Delsarte–Yudin bounds for 116 particles on the sphere S⁴ with the Yukawa repulsion exp(−5r)/r

N = 116 classical particles lie on the unit sphere in ℝ⁵, and r is the chord between two. The energy E sums exp(−5r)/r over all 6670 pairs, and E₀ is its minimum.

Bounds are rounded outwards (lower ones down, upper ones up). Gaps come from the printed bounds, and shares of the gap are rounded so that they add up.

Write exp(−5r)/r as f(t), with t = x·y = 1 − r²/2. The zonal polynomials of S⁴ are P₁ = t, P₂ = (5t² − 1)/4, P₃ = (7t³ − 3t)/4, P₄ = (21t⁴ − 14t² + 1)/8, P₅ = (33t⁵ − 30t³ + 5t)/8, P₆ = (429t⁶ − 495t⁴ + 135t² − 5)/64, … By the addition theorem, each structure factor S_k = 1 + (1/58) Σ_pairs P_k(t) is a sum of squares. For h = Σ c_k P_k,
E = 6728 c₀ − 58 h(1) + Σ_pairs (f − h) + 58 Σ_(k≥1) c_k S_k,
so E₀ ≥ 6728 c₀ − 58 h(1) if h ≤ f and c₁, c₂, … ≥ 0.

Where should h touch f? The uniform moments are ⟨t^j⟩ = 0, 1/5, 0, 3/35, 0, 1/21, 0, 1/33, 0, … If S₁ to S_m vanished, a particle's 115 partners would have Σ t^j = 116⟨t^j⟩ − 1 = −1, 111/5, −1, 313/35, −1, 95/21, −1, 83/33, −1, … up to j = m. Rule m, the Gauss or Radau quadrature for these sums, puts w partners at each root t of a polynomial. As f's derivatives are nonnegative, its Hermite interpolant there is an h ≤ f. Each has c_k ≥ 0, and proves E₀ ≥ 58 Σ w f. The last column is the rule's own 1 + Σ w P_(m+1)(t), which no real configuration can make negative. All entries are calculated from the unrounded t and w.
m | polynomial | t (w) | f(t) | lower bound | S_(m+1)
1 | 115t + 1 | −0.009 (115) | 0.0005799 | 3.8 | −28
2 | (t + 1)(285t − 53) | −1 (18.88), 0.186 (96.12) | 2.270×10⁻⁵, 0.001329 | 7.4 | −30
3 | 275t² + 10t − 53 | −0.458 (56.26), 0.421 (58.74) | 0.0001149, 0.004284 | 14.9 | −12
4 | (t + 1)(371t² − 86t − 53) | −1 (5.51), −0.279 (65.09), 0.511 (44.4) | 2.270×10⁻⁵, 0.0002101, 0.007211 | 19.37 | −13
5 | 336t³ + 35t² − 134t − 5 | −0.668 (25.24), −0.037 (59.68), 0.601 (30.08) | 5.921×10⁻⁵, 0.0005179, 0.01284 | 24.28 | −5.8
6 | (t + 1)(903t³ − 161t² − 301t + 23) | −1 (2.07), −0.534 (34.65), 0.075 (53.89), 0.638 (24.39) | 2.270×10⁻⁵, 8.962×10⁻⁵, 0.0008172, 0.01670 | 26.36 | −5.0
7 | 693t⁴ + 210t³ − 392t² − 70t + 23 | −0.790 (11.11), −0.355 (38.62), 0.178 (44.95), 0.664 (20.32) | 4.117×10⁻⁵, 0.0001615, 0.001282, 0.02028 | 27.631 | −0.97
8 | (t + 1)(759t⁴ + 144t³ − 414t² − 48t + 23) | −1 (0.54), −0.738 (13.66), −0.315 (38.06), 0.195 (42.96), 0.667 (19.79) | 2.270×10⁻⁵, 4.804×10⁻⁵, 0.0001855, 0.001387, 0.02079 | 27.761 | 3.3
At m = 9, 363t⁵ + 1155t⁴ + 90t³ − 630t² − 85t + 35 has a root outside (−1, 1). Rule 8 has S₁₀ = 5.8, S₁₁ = −2.7, S₁₂ = −1.0, S₁₃ = 1.6, S₁₄ = 1.6.

For an explicit h of degree 5, round the nodes to −0.7, −0.7, 0, 0, 0.6, 0.6 (doubled where h is tangent). Calculated unrounded and shown to 6 decimals, f's divided differences are
order 0: 0.000054, 0.000054, 0.000601, 0.000601, 0.012771, 0.012771
order 1: 0.000162, 0.000781, 0.002424, 0.020284, 0.087357
order 2: 0.000885, 0.002346, 0.029768, 0.111788
order 3: 0.002087, 0.021094, 0.1367
order 4: 0.01462, 0.088928
order 5: 0.05716
h = 0.000054 + 0.000162(t + 0.7) + 0.000885(t + 0.7)² + 0.002087(t + 0.7)²t + 0.01462(t + 0.7)²t² + 0.05716(t + 0.7)²t²(t − 0.6)
= 0.000601 + 0.002424t − 0.005834t² + 0.00255t³ + 0.060348t⁴ + 0.05716t⁵
= 0.004607 + 0.017126 P₁ + 0.027519 P₂ + 0.03115 P₃ + 0.02299 P₄ + 0.013857 P₅.
Here f − h = (t + 0.7)²t²(t − 0.6)² f⁽⁶⁾(ξ)/720 ≥ 0, h(1) = 0.11725 and E₀ ≥ 24.1.

Rule 8 violates S₁₁ ≥ 0. Linear programs go further, with h ≤ f proved in interval arithmetic.
degree | k > 8 held at S_k ≈ 0 | nearest shells t (w) with w ≥ 0.01, uncertified | lower bound | next S_k ≤ −0.002 (k ≤ 26) | seconds
11 | 11 | −0.277 (34.48), 0.203 (41.68), 0.668 (19.62) | 27.791 | S₁₂ = −2.4 | 0.06
12 | 11, 12 | −0.164 (23.63), 0.219 (38.44), 0.67 (19.36) | 27.831 | S₁₃ = −1.4 | 0.07
13 | 11, 12, 13 | −0.027 (20.26), 0.248 (32.19), 0.672 (18.95) | 27.898 | S₂₁ = −0.16 | 0.06
21 | 11, 12, 13, 21 | −0.03 (20.08), 0.247 (32.4), 0.672 (18.95) | 27.899 | – | 0.09

The best of 1000 numerical descents has, numerically, 78 kinds of site, with t from −0.976 to 0.752. Its verified energy gives 27.899 ≤ E₀ ≤ 28.408. Relative to the upper bound, the gap is 87% at degree 1, 74% at 2, 48% at 3, 32% at 4, 15% at 5, 7.2% at 6, 2.7% at 7, 2.3% at 8, 2.2% at 11, 2.0% at 12, 1.8% at 13 and 1.8% at 21.

Of the remaining gap of 0.509, Σ (f − h) supplies 56.9% (all shares are uncertified, and from unrounded values). Here the trial's pairs are assigned to the relaxed optimum's nearest shell in t:
r | partners, relaxed | partners, trial | share of gap
0.810 | 19.0 | 18.97 | 42.7%
1.227 | 32.4 | 32.6 | 9.4%
1.435 | 20.1 | 18.6 | 0.2%
1.593 | 1.77 | 11.31 | under 0.1%
1.659 | 27.9 | 18.59 | 0.2%
1.819 | 8.14 | 9.1 | 0.4%
1.919 | 5.79 | 5.83 | 4.0%
The S_k supply 43.1%, with 12.3% from those that the next table leaves out. Forbidding P_k at degree 21 adds the last column to the relative gap. A 0 means zero within the solvers' tolerance.
k | c_k | relaxed S_k | trial S_k | share of gap | loss
1 | 0.0216 | 0 | 1.6×10⁻⁵ | under 0.1% | 96%
2 | 0.0383 | 0 | 0.0011 | 0.4% | 79%
5 | 0.0331 | 0 | 0.020 | 7.5% | 26%
6 | 0.0180 | 0 | 0.014 | 2.9% | 11%
7 | 0.00741 | 0 | 0.089 | 7.5% | 4.2%
8 | 0 | 0.22 | 0.88 | 0% | 0
9 | 0 | 4.1 | 3.2 | 0% | 0
10 | 0 | 2.6 | 1.9 | 0% | 0
11 | 0.00224 | 0 | 0.49 | 12.5% | 0.34%

No slack term can exceed the gap, so a ground state has every r ≥ 0.31 (by interval bounds on the last f − h; the trial's least is 0.704) and S₁ ≤ 0.509/(58c₁) ≤ 0.41, or |Σx| ≤ 6.9.